Ground-space overlaps and the gap of a qutrit chain with a matrix-product ground state

On an infinite chain with the states |0⟩, |1⟩, |2⟩, Ω has amplitudes ⋯A(s₁)A(s₂)⋯, where
A(0) = [[0,1], [1,2]]
A(1) = [[0,2], [0,0]]
A(2) = [[0,3], [1,−1]]
In H = Σhᵢ, each h projects 2 adjacent sites on the kernel of their density matrix in Ω. Bound the bulk gap Δ.

All bounds are rounded outwards (lower ones down, upper ones up). Percentages come from the printed bounds.

The entries of A(s₁)A(s₂) give the 2-site states that occur in Ω:
(1,1): |00⟩ + |02⟩ + 2|10⟩ + 2|12⟩ + 3|20⟩ + 3|22⟩
(1,2): 2|00⟩ − |02⟩ + 4|10⟩ − 2|12⟩ + 6|20⟩ − 3|22⟩
(2,1): 2|00⟩ + 2|02⟩ − |20⟩ − |22⟩
(2,2): 5|00⟩ + 2|01⟩ + |02⟩ − |20⟩ + 2|21⟩ + 4|22⟩
They span 4 of 9 dimensions. Products of length 2 span all 2×2 matrices and 3 sites have exactly 4 zero-energy states. So on any longer stretch those differ only by their end indices, and Ω is the infinite chain's only one.

Lower bounds. Let εₘ be the least nonzero level of m consecutive terms with open ends. Terms more than 1 apart commute, so their products are ≥ 0, and ‖h‖ ≤ 1. Squaring the block and adding its translates, as Knabe did, then gives Δ ≥ (mεₘ − 1)/(m − 1), which no length below makes positive. A semidefinite program also finds a γ for which H² − γH splits into positive m-term pieces and positive distant products, so Δ ≥ γ.
m | largest matrix | εₘ ≥ | unknowns in the program | γ | seconds
2 | 26 | 0.1288 | 11 | fails (≈ −0.11) | 0.02
3 | 80 | 0.1314 | 254 | 0.0677 | 0.2
4 | 242 | 0.1069 | 2927 | 0.0810 | 9
5 | 728 | 0.1079 | – | not run | 0.3

The transfer map E(X) = ΣA(s)XA(s)ᵀ is [[0,0,0,14], [0,0,4,−1], [0,4,0,−1], [2,1,1,5]] on X₁₁,X₁₂,X₂₁,X₂₂. From (x + 4)(x − 8)(x² − x − 14) = 0 its top eigenvalue is λ = 8, with left eigenvector L = [[1,1], [1,4]] and right R = [[7,−1], [−1,4]]. The next in modulus is 4.275, so the correlation length is 1.60.

Inner products of n-site ground states are entries of Eⁿ:
E²: [[28,14,14,70], [−2,15,−1,−9], [−2,−1,15,−9], [10,9,9,51]]
E³: [[140,126,126,714], [−18,−13,51,−87], [−18,51,−13,−87], [102,87,87,377]]
E⁴: [[1428,1218,1218,5278], [−174,117,−139,−725], [−174,−139,117,−725], [754,725,725,3139]]
E⁵: [[10556,10150,10150,43946], [−1450,−1281,−257,−6039], [−1450,−257,−1281,−6039], [6278,6039,6039,24801]]
They fix δ = ‖G_XY G_YZ − G_XYZ‖, where G projects on the zero-energy states of adjacent stretches X, Y, Z. Following Fannes, Nachtergaele and Werner, cover the chain by blocks XY of m terms, s = |X| = |Z| sites apart. Each is at least εₘ(1 − G), and those projectors add up to an operator with gap at least 1 − 2δ. Averaging over the s placements gives Δ ≥ (s/m)εₘ(1 − 2δ):
2+1+2 sites: δ ≤ 0.851, no bound
2+2+2 sites: δ ≤ 0.324, Δ ≥ (2/3)·0.1314·0.352 ≥ 0.0308
3+2+3 sites: δ ≤ 0.31, Δ ≥ (3/4)·0.1069·0.38 ≥ 0.0304
3+3+3 sites: δ ≤ 0.237, Δ ≥ (3/5)·0.1079·0.526 ≥ 0.0340
Nachtergaele's martingale method instead sorts an excitation by the leftmost site Z at which it leaves the ground space. If YZ has n sites and m terms, X is infinite and δ√n < 1, then Δ ≥ εₘ(1 − δ√n)²/m:
∞+2+1 sites: δ ≤ 0.29, δ√3 ≤ 0.503, Δ ≥ 0.1288·0.497²/2 ≥ 0.0159
∞+3+1 sites: δ ≤ 0.222, δ√4 ≤ 0.444, Δ ≥ 0.1314·0.556²/3 ≥ 0.0135
∞+4+1 sites: δ ≤ 0.0834, δ√5 ≤ 0.187, Δ ≥ 0.1069·0.813²/4 ≥ 0.0176
∞+5+1 sites: δ ≤ 0.0621, δ√6 ≤ 0.153, Δ ≥ 0.1079·0.847²/5 ≥ 0.0154

One site has density matrix [[47,11,10], [11,8,7], [10,7,29]]/84. A single mode Σₓe^(ikx)(Oₓ − ⟨O⟩)Ω is orthogonal to Ω, so Δ is at most its energy f/S, where f and S are the Fourier sums over all x of ⟨O₀†HOₓ⟩ and of the connected Cₓ = ⟨O₀†Oₓ⟩. Cₓ and S come from unrounded values:
O | ⟨O⟩ | C₀, C₁, C₂ | f | k | S | Δ ≤
|0⟩⟨0| | 47/84 | 0.246, 0.0895, 0.0295 | 0.1525 + 0.05807 cos k | 0 | 0.5749 | 0.367
|0⟩⟨1| | 11/84 | 551/7056, 13/3528, −23/56448 | 0.05444 + 0.01349 cos k | 2π/3 | 0.07775 | 0.614
|0⟩⟨2| | 5/42 | 146/441, −0.0276, 0.0491 | 0.228 + 0.0389 cos k | π | 0.548 | 0.346
|1⟩⟨0| | 11/84 | 0.542, 13/3528, −23/56448 | 0.860 + 0.0972 cos k | π | 245/464 | 1.45
|1⟩⟨1| | 2/21 | 38/441, −4/441, 5/1764 | 0.1307 − 0.005873 cos k | π | 10/87 | 1.19
|1⟩⟨2| | 1/12 | 341/1008, −11/504, 29/4032 | 0.527 + 0.0310 cos k | π | 0.411 | 1.21
|2⟩⟨0| | 5/42 | 481/882, −0.0276, 0.0491 | 0.2752 + 0.1296 cos k | π | 0.7621 | 0.192
|2⟩⟨1| | 1/12 | 89/1008, −11/504, 29/4032 | 0.05476 − 0.003117 cos k | π | 0.1614 | 0.359
|2⟩⟨2| | 29/84 | 0.226, 0.0780, 0.0318 | 0.1386 + 0.02582 cos k | 0 | 0.5308 | 0.310
Optimizing a plane wave of one tensor that replaces the A's on 1, 2, 3, 4, 5 sites (8, 24, 72, 216, 648 parameters, 3 s) gives Δ ≤ 0.0894, 0.0874, 0.0870, 0.0869, 0.0868 at k = 0.

So 0.0810 ≤ Δ ≤ 0.0868, a width of 6.7% of the upper bound. Overlapping blocks reach 39% of the upper bound, and the martingale method 20%.